Error bounds on the spatial extent of pyridazine

Pyridazine, C₄H₄N₂, is the planar ring N–N–CH–CH–CH–CH, numbered 1 to 6 in that order. The ring atoms lie on a circle in the yz plane, with z pointing from its centre to the middle of N1–N2 and numbers increasing from +z towards +y, and outside bonds are radial. Its bonds, and their symmetric copies, are N1–N2 = 1.32, N2–C3 = 1.33, C3–C4 = 1.40, C4–C5 = 1.39 and C–H = 1.09 Å. Ĥ is the Coulomb Hamiltonian of 6 π electrons (36 more are frozen) in 6 orbitals: π₁² π₂² π₃² of Hartree–Fock (RHF) in cc-pVDZ, and the 3 virtual π combinations closest to the STO-3G space. Its rounded integrals define a finite-basis problem, not the continuum one. Energies are in mEh, with totals counted from E(RHF) = −262.667 Eh. The Fock levels are π₁ −575 (26% each on N1 and N2), π₂ −398 (33% each on C4 and C5), π₃ −383 (32% each on C3 and C6), π₄ 180 (25% each on N1 and N2), π₅ 206 (34% each on C3 and C6) and π₆ 423 (20% each on C4 and C5). Percentages are uncertified weights of orbitals on atoms and, below, of vectors in excitations i → a of the RHF determinant (only the largest are listed).

ψ is the lowest of 92 ¹A₁ states (in C₂v), and A is the spatial extent, Σr² over the 6 active electrons, about the centre of nuclear charge (in a₀²). Operators are projected on these states. Enclose ⟨A⟩ in ψ from the means E, a and standard deviations σ, Δ of Ĥ, A in trial states φ: configuration interaction truncated by excitation rank. A sharp floor under the second level may be used. Bounds are rounded outwards. Widths are taken from the printed bounds; other table entries, intermediate steps and diagnostics use unrounded values.

As an exception, ratios quoted in the text come from the printed numbers. Bounds on sin θ are rounded up, and the worst-case cos θ down.

The one-electron matrix of A has the rounded eigenvalues 8.859, 8.973, 9.283, 9.385, 10.025, 10.26. Filling the unrounded ones from either end with 3 pairs gives A₋ = 54.22 ≤ A ≤ A₊ = 59.35. Shell by shell, RHF gives 2×9.009 (π₁) + 2×9.954 (π₂) + 2×10.177 (π₃) ≈ 58.28. The determinant's Δ² = 2×0.224² (π₃ → π₄) + 2×0.221² (π₃ → π₆) + 2×0.174² (π₁ → π₅) + 2×0.133² (π₂ → π₅) ≈ 0.542², and its σ² = 244² is 18% π₂ π₃ → π₄ π₅, 12% π₂² → π₄² and 12% π₁ π₃ → π₅ π₆. The second ¹A₁ level (44% π₃ → π₄), rounded down, is β = 164. A verified Cholesky factorization of Ĥ − β plus a rank-one term proves that only ψ lies below it (this step needs the whole matrix, and is not timed below).

Write ψ = φ cos θ + χ sin θ, with χ ⊥ φ. Any admixture of levels above β adds to the spread of φ's energy, so (Temple, Eckart) tan θ ≤ σ/(β − E), which for CISD is 82.41/(164 + 72.0): at worst, sin θ = 0.3297 and cos θ = 0.9440. If B ⪰ 0 has mean b in φ, Cauchy–Schwarz gives ⟨B⟩ ≥ ⟨ψ|B|φ⟩²/b ≥ (b cos θ − Δ sin θ)²/b for a positive bracket (Weinhold). Here a = 58.177 and Δ = 0.6097. For B = A − 54.22 the bracket is 3.957×0.9440 − 0.6097×0.3297 = 3.534, so ⟨A⟩ ≥ 54.22 + 3.534²/3.957 ≈ 57.37. For B = 59.35 − A the bracket is 1.173×0.9440 − 0.6097×0.3297 = 0.906, so ⟨A⟩ ≤ 59.35 − 0.906²/1.173 ≈ 58.7.

The same steps for each trial state, with the milliseconds taken to find it, give:
φ | dimension | ms | E | σ | a | Δ | sin θ ≤ | lower | upper
RHF | 1 | <0.1 | 0.0 | 244 | 58.280 | 0.542 | 0.831 | 55.02 | 59.34
CISD | 30 | 0.2 | −72.0 | 82.4 | 58.177 | 0.610 | 0.330 | 57.37 | 58.65
CISDT | 62 | 0.3 | −73.0 | 75.7 | 58.174 | 0.612 | 0.305 | 57.46 | 58.61
CISDTQ | 87 | 0.6 | −76.8 | 10.4 | 58.157 | 0.629 | 0.0434 | 58.09 | 58.22
CISDTQ5 | 91 | 0.6 | −76.9 | 10.3 | 58.158 | 0.629 | 0.0429 | 58.09 | 58.22

The RHF value, 58.2805, is first excluded by CISDTQ, and that proves that correlation in this space lowers ⟨A⟩ by 0.06 to 0.20 a₀². The width at CISDTQ5 is 106% of 0.123, the distance from RHF's 58.280 to the uncertified true 58.157.

Diagonalization (uncertified) gives E₀ = −76.89 and ⟨A⟩ = 58.1572, and locates the slack. For some of the trial states, the table compares the bound on sin θ that an exact E₀ would allow with the true value, and then shows what the error χ is made of and how much it changes ⟨A⟩:
φ | E − E₀ | Eckart's √((E − E₀)/(β − E₀)) | true sin θ | χ | unsigned cosine of χ and (A − a)φ | linear term, sin 2θ ⟨χ, Aφ⟩ | ⟨A⟩ − a
CISD | 4.9 | 0.15 | 0.064 | 65% quadruples | 0.15 | −0.012 | −0.020
CISDT | 3.9 | 0.13 | 0.055 | 89% quadruples | 0.16 | −0.011 | −0.017
CISDTQ | 0.043 | 0.014 | 0.0042 | 92% 6-fold excitations | 0.035 | −0.00019 | −0.00024
CISDTQ5 | 0.042 | 0.014 | 0.0041 | 98% 6-fold excitations | 0.042 | −0.00022 | −0.00027

At CISDT, the bound on sin θ is 5.5 times the truth: it allows for an error only 241 above E₀, while the root-mean-square excitation is 1380. For CISDT, (A − a)φ is 50% singles and χ mainly quadruples, and taking the two as parallel overstates the linear term 6.2-fold.

With CISDTQ5's sin θ ≤ 0.0429, other observables are bounded too:
observable | range | RHF | a | Δ | lower | upper
dipole moment μ_z, Σqz over all charges q, about the centre of nuclear charge (in D) | [−25.5, 20] | −4.2 | −4.02 | 5.11 | −4.50 | −3.53
kinetic energy, ½Σp² over the 6 active electrons (in Eh) | [6.78, 14.19] | 7.02 | 7.24 | 0.805 | 7.17 | 7.33